25 electrons in a three-dimensional parabolic dot

N = 25 electrons have H = Σ½(pᵢ² + rᵢ²) + ΣV(rᵢⱼ) on ℝ³, in oscillator units, with V = 2/r for each of 300 pair distances r. This is Hooke's atom with ω = 1/4 in atomic units. E is the ground-state energy.

Bounds are rounded outwards (lower ones down, upper ones up), and the constants in the tangent and Onsager bounds in the safe direction. Gaps come from the printed numbers.

Filling shells gives 2 × 1.5 + 6 × 2.5 + 12 × 3.5 + 5 × 4.5 = 82.5 for V = 0, of which 81 is internal. Keeping fractions x of the internal kinetic energy and y of the trap leaves 81√(xy).

Tangent: convexity in r² gives 1/r ≥ 3/(2 × 3.95) − r²/(2 × 3.95³). Over 300 pairs that uses 25 × 2/3.95³ ≤ 0.81130 of the trap, so E ≥ 1.5 + 81√0.18870 + 900/3.95, at least 264.53.

Pairs: give them 0.4 of the kinetic energy and 0.89 of the trap, as 0.8p²/25 + 0.89r²/50 + 2/r each. Its levels are certified to be at least 0.8250 if even and 0.8295 if odd, and the Young diagram [2¹²,1] allows the most even pairs, (300 − 132)/2 = 84. So E ≥ 1.5 + 81√(0.6 × 0.11) + 84 × 0.8250 + 216 × 0.8295 ≥ 270.78. Giving them everything, as Hall and Post do, yields 269.54.

Onsager: centre a countercharge 25 on the centre of mass, ρ = 0, filling a ball of radius 3.9. Its potential is at least 37.5(1 − ρ²/45.63)/3.9, and its self-energy is 375/3.9. Spreading each electron in a ball of radius 3.9/∛25 costs at most 0.9∛25/3.9. As field energy is positive, ΣV + 0.84291 × ½Σρᵢ² ≥ 2 × (144.230 − 16.870) up to rounding, so E ≥ 1.5 + 81√0.15709 + 254.720, at least 288.32.

From above, average the C(20, 5) determinants of least quanta at internal frequency Ω. By relative quanta q, with 1/r in units of √(Ω/2π):
q | pairs | ⟨1/r⟩ | product
0 | 17855/608 | 2 | 58.734
1 | 75645/608 | 4/3 | 165.888
2 | 11985/304 | 7/6 | 45.995
3 | 24555/304 | 1 | 80.773
4 | 8295/608 | 11/12 | 12.506
5 | 7245/608 | 5/6 | 9.930
6 | 35/76 | 25/32 | 0.360
The sum is 374.186, so the energy is 1.5 + 40.5(Ω + 1/Ω) + 298.557√Ω, and Ω = 0.38 gives E ≤ 307.52.

Relative to the shift 307.52 − 82.5, the gaps are 19% for the tangent, 16% for pairs and 8.5% for Onsager, so 288.32 ≤ E ≤ 307.52.

For other N:
N | free | tangent point | tangent bound | radius | Onsager | Ω | upper
12 | 32 | 3.25 | 79.15 | 3.2 | 82.82 | 0.47 | 90.65
24 | 78 | 3.9 | 247.22 | 3.85 | 268.92 | 0.38 | 287.17
26 | 87 | 4 | 282.27 | 3.95 | 308.24 | 0.37 | 328.38
50 | 205 | 4.85 | 830.73 | 4.8 | 932.90 | 0.3 | 976.40